Effective mass along ∇x from the ground state's density, in a tetragonal lattice with space group P4/nbm

In the infinite continuum, H = −∇² + (∇²√ρ)/√ρ has ground state √ρ, where

ρ = 1 + 0.5 C₁ − 0.5 C₂
C₁ = cos z
C₂ = sin 2x cos y sin z − cos x sin 2y sin z

The coordinates are the phases of the reciprocal basis vectors, in which ∇² = ∂x² + ∂y² + 1.5∂z². For small k along ∇x the lowest band is φ|k|². Bound φ = m/m*, which is also a mean-field condensate's superfluid fraction at this density.

Bounds are rounded outwards (lower ones down, upper ones up). Percentages come from the printed numbers.

For periodic u, the state √ρ exp(iκ(x + u)) has energy κ²J, where J = ⟨ρ|∇(x + u)|²⟩ is a mean over the cell. The best u is exact to order κ², so φ = min J. Subdividing the cell proves 0.08 ≤ ρ ≤ 1.92, so φ ≥ 0.08. By Cauchy–Schwarz, any conserved current also gives a lower bound. A uniform one gives φ ≥ 1/⟨1/ρ⟩ ≥ 0.75, and straight streamlines (Leggett) the mean of each line's harmonic mean, φ ≥ 0.91. At fixed x, ρ averages to 1, so no u(x) improves on φ ≤ 1.

Any u has a residual r = ∇·ρ∇(x + u), and correcting it would lower J by exactly ⟨r (−∇·ρ∇)⁻¹ r⟩. Replacing ρ there by its extremes puts the minimum between J − R/0.08 and J − R/1.92, where R = ⟨r (−∇²)⁻¹ r⟩. These 20 waves are needed, with −∇²f = tf:

wave | t | mean square
f₁ = cos 2x cos y sin z | 6.5 | 1/8
f₂ = sin x sin 2y sin z | 6.5 | 1/8
f₃ = cos x sin y | 2 | 1/4
f₄ = sin 2x | 4 | 1/2
f₅ = cos x sin y cos 2z | 8 | 1/8
f₆ = cos 3x sin y | 10 | 1/4
f₇ = sin 2x cos 2z | 10 | 1/4
f₈ = cos x sin 3y | 10 | 1/4
f₉ = cos 2x cos y sin 2z | 11 | 1/8
f₁₀ = sin x sin 2y sin 2z | 11 | 1/8
f₁₁ = sin 4x | 16 | 1/2
f₁₂ = cos 3x sin y cos 2z | 16 | 1/8
f₁₃ = cos x sin 3y cos 2z | 16 | 1/8
f₁₄ = cos 3x sin 3y | 18 | 1/4
f₁₅ = sin 4x cos 2y | 20 | 1/4
f₁₆ = sin 2x cos 4y | 20 | 1/4
f₁₇ = sin 4x cos 2z | 22 | 1/4
f₁₈ = cos 3x sin 3y cos 2z | 24 | 1/8
f₁₉ = sin 4x cos 2y cos 2z | 26 | 1/8
f₂₀ = sin 2x cos 4y cos 2z | 26 | 1/8

∇x·∇C₁ = 0 and ∇x·∇C₂ = 2 f₁ + f₂. So u = 0 has r = −f₁ − 0.5 f₂ and R = 1²×(1/8)/6.5 + 0.5²×(1/8)/6.5 ≈ 0.02404, giving 0.699 ≤ φ ≤ 0.988, which gains nothing from below. Next vary u in f₁ and f₂.

−∇·(C₁∇f₁) = 4 f₉
−∇·(C₂∇f₁) = −(1/8) f₃ + (1/2) f₅ − (5/8) f₆ − (5/8) f₈ + f₁₁ + f₁₂ + f₁₃ − (9/8) f₁₄ + (5/4) f₁₅ − (11/8) f₁₇ + (3/2) f₁₈ − (13/8) f₁₉
−∇·(C₁∇f₂) = 4 f₁₀
−∇·(C₂∇f₂) = (1/8) f₃ − (1/4) f₄ − (1/2) f₅ − (5/8) f₆ + (5/8) f₇ + (5/8) f₈ + f₁₂ − f₁₃ − (9/8) f₁₄ + (5/4) f₁₆ + (3/2) f₁₈ − (13/8) f₂₀

With coefficients c₁ and c₂, J = 1 + 0.25 c₁ + 0.125 c₂ + 0.8125 c₁² + 0.8125 c₂². Near its minimum, u = −0.15 f₁ − 0.08 f₂ has J ≈ 0.9760 and
r = −0.025 f₁ + 0.02 f₂ + 0.004375 f₃ + 0.01 f₄ − 0.0175 f₅ + 0.071875 f₆ − 0.025 f₇ + 0.021875 f₈ + 0.3 f₉ + 0.16 f₁₀ − 0.075 f₁₁ − 0.115 f₁₂ − 0.035 f₁₃ + 0.129375 f₁₄ − 0.09375 f₁₅ − 0.05 f₁₆ + 0.103125 f₁₇ − 0.1725 f₁₈ + 0.121875 f₁₉ + 0.065 f₂₀.
Then R ≈ 0.00254 (its largest parts being 40% from f₉, 11% from f₁₀ and 9.2% from f₁₄), so 0.944 ≤ φ ≤ 0.975. The best u has the symmetry of ∇x·∇ρ, and all such waves up to a cutoff give:

symmetrized waves in u | J ≤ | φ ≥ | φ ≤ | width/(1 − φ) | time
7 with t ≤ 6.5 | 0.976 | 0.943 | 0.975 | 116% | 0.9 ms
17 with t ≤ 11 | 0.975 | 0.956 | 0.974 | 65% | 0.8 ms
38 with t ≤ 19.5 | 0.9735 | 0.9655 | 0.9731 | 28% | 5 ms
87 with t ≤ 34 | 0.9727 | 0.9708 | 0.9726 | 6.5% | 2 ms
193 with t ≤ 58.5 | 0.97243 | 0.97208 | 0.97241 | 1.2% | 8 ms
427 with t ≤ 100 | 0.972376 | 0.972330 | 0.972374 | 0.16% | 40 ms

So 1.028410 ≤ m*/m ≤ 1.028458. The table's percentages take 1 − φ as 0.027626. Second order in ρ − 1 gives 1 − 0.02404, which is provably too high, by about 13% of 1 − φ. Along ∇z, φ lies in [0.8430, 0.8431], so that direction is heavier.

Changing the modulation gives:

ρ | second order | certified φ
1 + 0.25 C₁ − 0.25 C₂ | 0.9940 | [0.9938, 0.9939]
1 − 0.5 C₂ | 0.9760 | [0.9744, 0.9745]
1 + 0.5 C₁ | 1 | 1